Supersymmetric fermions on a graph of seven sites and ten bonds

Spinless fermions may not occupy both ends of a bond, and the bonds are 1–2, 1–3, 2–3, 2–4, 3–4, 3–5, 4–5, 4–6, 5–6, 6–7. Pᵢ projects on the states with all neighbours of i empty, and H = Σᵢ λᵢ²Pᵢ + Σ λᵢλⱼ(Pᵢc†ᵢcⱼPⱼ + h.c.), the second sum over bonds. Find the lowest eigenvalue E₀, and the particle numbers N at which it occurs, for
  (a) λ = (1, 1, 1, 1, 1, 1, 1)
  (b) λ = (2, 1, 2, 1, 1, 1, 1)
  (c) λ = (2, 1, 1, 1, 2, 2, 1)
  (d) λ = (1, 3, 1, 3, 2, 1, 1)

(a) Q = Σ λᵢcᵢPᵢ has Q² = 0 and QQ† + Q†Q = H. So H ≥ 0, and Q pairs every state of positive energy with one of the other parity. Counting configurations by N gives Witten's index 1 − 7 + 11 − 3 = 2, so E₀ = 0. With kets listing the occupied sites, created in ascending order, Q|i⟩ = λᵢ|∅⟩ and
  Q|14⟩ = −|1⟩ + |4⟩; Q|15⟩ = −|1⟩ + |5⟩; Q|16⟩ = −|1⟩ + |6⟩; Q|17⟩ = −|1⟩ + |7⟩; Q|25⟩ = −|2⟩ + |5⟩; Q|26⟩ = −|2⟩ + |6⟩; Q|27⟩ = −|2⟩ + |7⟩; Q|36⟩ = −|3⟩ + |6⟩; Q|37⟩ = −|3⟩ + |7⟩; Q|47⟩ = −|4⟩ + |7⟩; Q|57⟩ = −|5⟩ + |7⟩
  Q|147⟩ = |14⟩ − |17⟩ + |47⟩; Q|157⟩ = |15⟩ − |17⟩ + |57⟩; Q|257⟩ = |25⟩ − |27⟩ + |57⟩
On N = 1 to 3, Q has the ranks 1, 6, 3, whatever the λ, as rescaling each ket by the product of its λᵢ shows. A sector has as many zero-energy states as configurations, minus the ranks of Q into it and out of it. At N = 2 the number of zero-energy states is 11 − 6 − 3 = 2, such as |14⟩ + 2|15⟩ − 5|16⟩ + 2|17⟩ − 2|25⟩ + 4|26⟩ − 2|27⟩ + |36⟩ − |37⟩ + |47⟩. On that state Q gives the coefficients −1 − 2 + 5 − 2 on |1⟩, 2 − 4 + 2 on |2⟩, −1 + 1 on |3⟩, 1 − 1 on |4⟩, 2 − 2 on |5⟩, −5 + 4 + 1 on |6⟩, 2 − 2 − 1 + 1 on |7⟩, and Q† gives 1 − 2 + 1 on |147⟩, 2 − 2 on |157⟩, −2 + 2 on |257⟩. All these sums vanish. So E₀ = 0, and it occurs only at N = 2.

(b) Now
  Q|14⟩ = −|1⟩ + 2|4⟩; Q|15⟩ = −|1⟩ + 2|5⟩; Q|16⟩ = −|1⟩ + 2|6⟩; Q|17⟩ = −|1⟩ + 2|7⟩; Q|25⟩ = −|2⟩ + |5⟩; Q|26⟩ = −|2⟩ + |6⟩; Q|27⟩ = −|2⟩ + |7⟩; Q|36⟩ = −|3⟩ + 2|6⟩; Q|37⟩ = −|3⟩ + 2|7⟩; Q|47⟩ = −|4⟩ + |7⟩; Q|57⟩ = −|5⟩ + |7⟩
  Q|147⟩ = |14⟩ − |17⟩ + 2|47⟩; Q|157⟩ = |15⟩ − |17⟩ + 2|57⟩; Q|257⟩ = |25⟩ − |27⟩ + |57⟩
On N = 1 to 3, Q has the ranks 1, 6, 3. At N = 2 the number of zero-energy states is 11 − 6 − 3 = 2, such as |14⟩ + 5|15⟩ − 11|16⟩ + 5|17⟩ − 10|25⟩ + 20|26⟩ − 10|27⟩ + |36⟩ − |37⟩ + 2|47⟩. On that state Q gives the coefficients −1 − 5 + 11 − 5 on |1⟩, 10 − 20 + 10 on |2⟩, −1 + 1 on |3⟩, 2 − 2 on |4⟩, 10 − 10 on |5⟩, −22 + 20 + 2 on |6⟩, 10 − 10 − 2 + 2 on |7⟩, and Q† gives 1 − 5 + 4 on |147⟩, 5 − 5 on |157⟩, −10 + 10 on |257⟩. All these sums vanish. So E₀ = 0, and it occurs only at N = 2.

(c) Now
  Q|14⟩ = −|1⟩ + 2|4⟩; Q|15⟩ = −2|1⟩ + 2|5⟩; Q|16⟩ = −2|1⟩ + 2|6⟩; Q|17⟩ = −|1⟩ + 2|7⟩; Q|25⟩ = −2|2⟩ + |5⟩; Q|26⟩ = −2|2⟩ + |6⟩; Q|27⟩ = −|2⟩ + |7⟩; Q|36⟩ = −2|3⟩ + |6⟩; Q|37⟩ = −|3⟩ + |7⟩; Q|47⟩ = −|4⟩ + |7⟩; Q|57⟩ = −|5⟩ + 2|7⟩
  Q|147⟩ = |14⟩ − |17⟩ + 2|47⟩; Q|157⟩ = |15⟩ − 2|17⟩ + 2|57⟩; Q|257⟩ = |25⟩ − 2|27⟩ + |57⟩
On N = 1 to 3, Q has the ranks 1, 6, 3. At N = 2 the number of zero-energy states is 11 − 6 − 3 = 2, such as −4|15⟩ + 4|16⟩ + 10|25⟩ − 13|26⟩ + 6|27⟩ + 5|36⟩ − 10|37⟩ + 2|57⟩. On that state Q gives the coefficients 8 − 8 on |1⟩, −20 + 26 − 6 on |2⟩, −10 + 10 on |3⟩, −8 + 10 − 2 on |5⟩, 8 − 13 + 5 on |6⟩, 6 − 10 + 4 on |7⟩, and Q† gives −4 + 4 on |157⟩, 10 − 12 + 2 on |257⟩. All these sums vanish. So E₀ = 0, and it occurs only at N = 2.

(d) Now
  Q|14⟩ = −3|1⟩ + |4⟩; Q|15⟩ = −2|1⟩ + |5⟩; Q|16⟩ = −|1⟩ + |6⟩; Q|17⟩ = −|1⟩ + |7⟩; Q|25⟩ = −2|2⟩ + 3|5⟩; Q|26⟩ = −|2⟩ + 3|6⟩; Q|27⟩ = −|2⟩ + 3|7⟩; Q|36⟩ = −|3⟩ + |6⟩; Q|37⟩ = −|3⟩ + |7⟩; Q|47⟩ = −|4⟩ + 3|7⟩; Q|57⟩ = −|5⟩ + 2|7⟩
  Q|147⟩ = |14⟩ − 3|17⟩ + |47⟩; Q|157⟩ = |15⟩ − 2|17⟩ + |57⟩; Q|257⟩ = |25⟩ − 2|27⟩ + 3|57⟩
On N = 1 to 3, Q has the ranks 1, 6, 3. At N = 2 the number of zero-energy states is 11 − 6 − 3 = 2, such as −6|15⟩ + 12|16⟩ + 4|25⟩ − 19|26⟩ + 11|27⟩ + 45|36⟩ − 45|37⟩ + 6|57⟩. On that state Q gives the coefficients 12 − 12 on |1⟩, −8 + 19 − 11 on |2⟩, −45 + 45 on |3⟩, −6 + 12 − 6 on |5⟩, 12 − 57 + 45 on |6⟩, 33 − 45 + 12 on |7⟩, and Q† gives −6 + 6 on |157⟩, 4 − 22 + 18 on |257⟩. All these sums vanish. So E₀ = 0, and it occurs only at N = 2.